The mean radius and kinetic energy of a muon around an exponentially smeared nucleus, for l = 1

One particle moves in the 3D continuum with H = −½∇² + V, where V = −1/r + (1/r + 1) exp(−2r). Its lowest state with angular momentum l = 1 is ψ, with energy E₀. Enclose the mean radius ⟨r⟩ and the kinetic energy ⟨T⟩, using trial functions that are r exp(−κr) times a polynomial of n terms. Bounds are rounded outwards. Widths are taken from the printed bounds; other table entries, intermediate steps and diagnostics use unrounded values.

The bound τ is rounded up, except where it multiplies another number. The table's energies E and the margin after “within” are rounded up too.

The exponential terms are positive, so V ≥ −1/r, and the second l = 1 level is at least that Coulomb problem's, β = −1/18.

Take the radial trial function φ = g = r exp(−2r/5). Averages over the density g²r² are [rᵏ exp(−μr)] = (128/9375)(k + 4)!/(4/5 + μ)^(k + 5). Hφ = hg, with h = −1/(5r) − 2/25 + (1/r + 1) exp(−2r). So E = [h] = −1/25 − 2/25 + 16/12005 + 32/16807 = −49061/420175 ≈ −0.11676, and [h²] ≈ 0.0140689, which before rounding leaves the variance σ² ≈ 0.00043527. By Temple and Eckart, φ's angle to ψ has tan θ ≤ τ = σ/(β − E) = 0.020863/0.061208 ≈ 0.3409.

A small angle alone does not bound an unbounded A. But expanding ⟨ψ|A|φ⟩ about either state shows that their means differ by at most τ(Δ + Δ_ψ), where Δ and Δ_ψ are the standard deviations of A in φ and ψ. For A = r, φ has ⟨A⟩ = 25/4 = 6.25 and ⟨A²⟩ = 375/8, so Δ = 2.795. The gap limits ψ's spread: Aψ's excited part has the energy ½⟨A′²⟩, so Δ_ψ² ≤ ⟨A′²⟩/(2(β − E)) ≤ 2.859². So ⟨A⟩ ≤ 6.250 + 0.3409×(2.795 + 2.859) ≈ 8.18. From below, A ≥ 0 is enough (Weinhold): ⟨A⟩ ≥ ⟨ψ|A|φ⟩²/6.250 ≥ (6.250 − 0.3409×2.795)²/(6.250(1 + τ²)) ≈ 4.022.

Take A = T. For l = 1, the kinetic energy T obeys T/2 − 1/r ≥ −1/4, so T ≤ 2(H + 1/4). The error δ = φ − ψ cos θ has ‖δ‖² ≤ τ²/(1 + τ²) = 0.1042 and, by Temple, ⟨δ|H − E₀|δ⟩ = E − E₀ ≤ σ²/(β − E) = 0.007112. So ⟨δ|T|δ⟩ ≤ 2(0.00711 + 0.104×0.1332) ≈ 0.0420. In φ, ⟨A⟩ = 2/25 = 0.08, and since √⟨A⟩ is a norm, cos θ √⟨A⟩ in ψ is within 0.205 of 0.2828. That gives [0.006, 0.266].

Each row takes the round κ with the least τ, in a range set by a numerical estimate of ⟨r⟩, with round coefficients up to n = 2 and Ritz vectors beyond, all evaluated in exact rationals. The times leave out the search:
n | κ | ms | E | σ | τ | ⟨r⟩ in φ | in ψ | ⟨T⟩ in φ | in ψ
1 | 2/5 | 0.4 | −0.116763 | 0.0209 | 0.341 | 6.250 | [4.02, 8.18] | 0.08000 | [0.006, 0.266]
2 | 3/5 | 1 | −0.118890 | 0.0113 | 0.179 | 5.338 | [4.44, 6.23] | 0.1029 | [0.044, 0.192]
3 | no smaller τ found | – | – | – | – | – | – | – | –
4 | 2/3 | 4 | −0.119236 | 0.00200 | 0.0315 | 5.328 | [5.17, 5.49] | 0.1066 | [0.094, 0.120]
6 | 2/3 | 5 | −0.119238 | 0.000792 | 0.0125 | 5.330 | [5.27, 5.40] | 0.1065 | [0.101, 0.112]
8 | no smaller τ found | – | – | – | – | – | – | – | –
12 | 4/5 | 16 | −0.119238 | 8.38×10⁻⁵ | 0.00132 | 5.330 | [5.323, 5.337] | 0.1065 | [0.1060, 0.1071]

The last intervals are 0.26% and 1.0% of their middles wide. Finite differences (uncertified) give ⟨r⟩ = 5.330 and ⟨T⟩ = 0.1065, and the rest of the spectrum from −0.0537, so β keeps 97% of the gap. The worked φ's true tan θ is 0.18, against 0.35. For ⟨r⟩, the true Δ_ψ is 2.31, against the last row's bound of 2.81.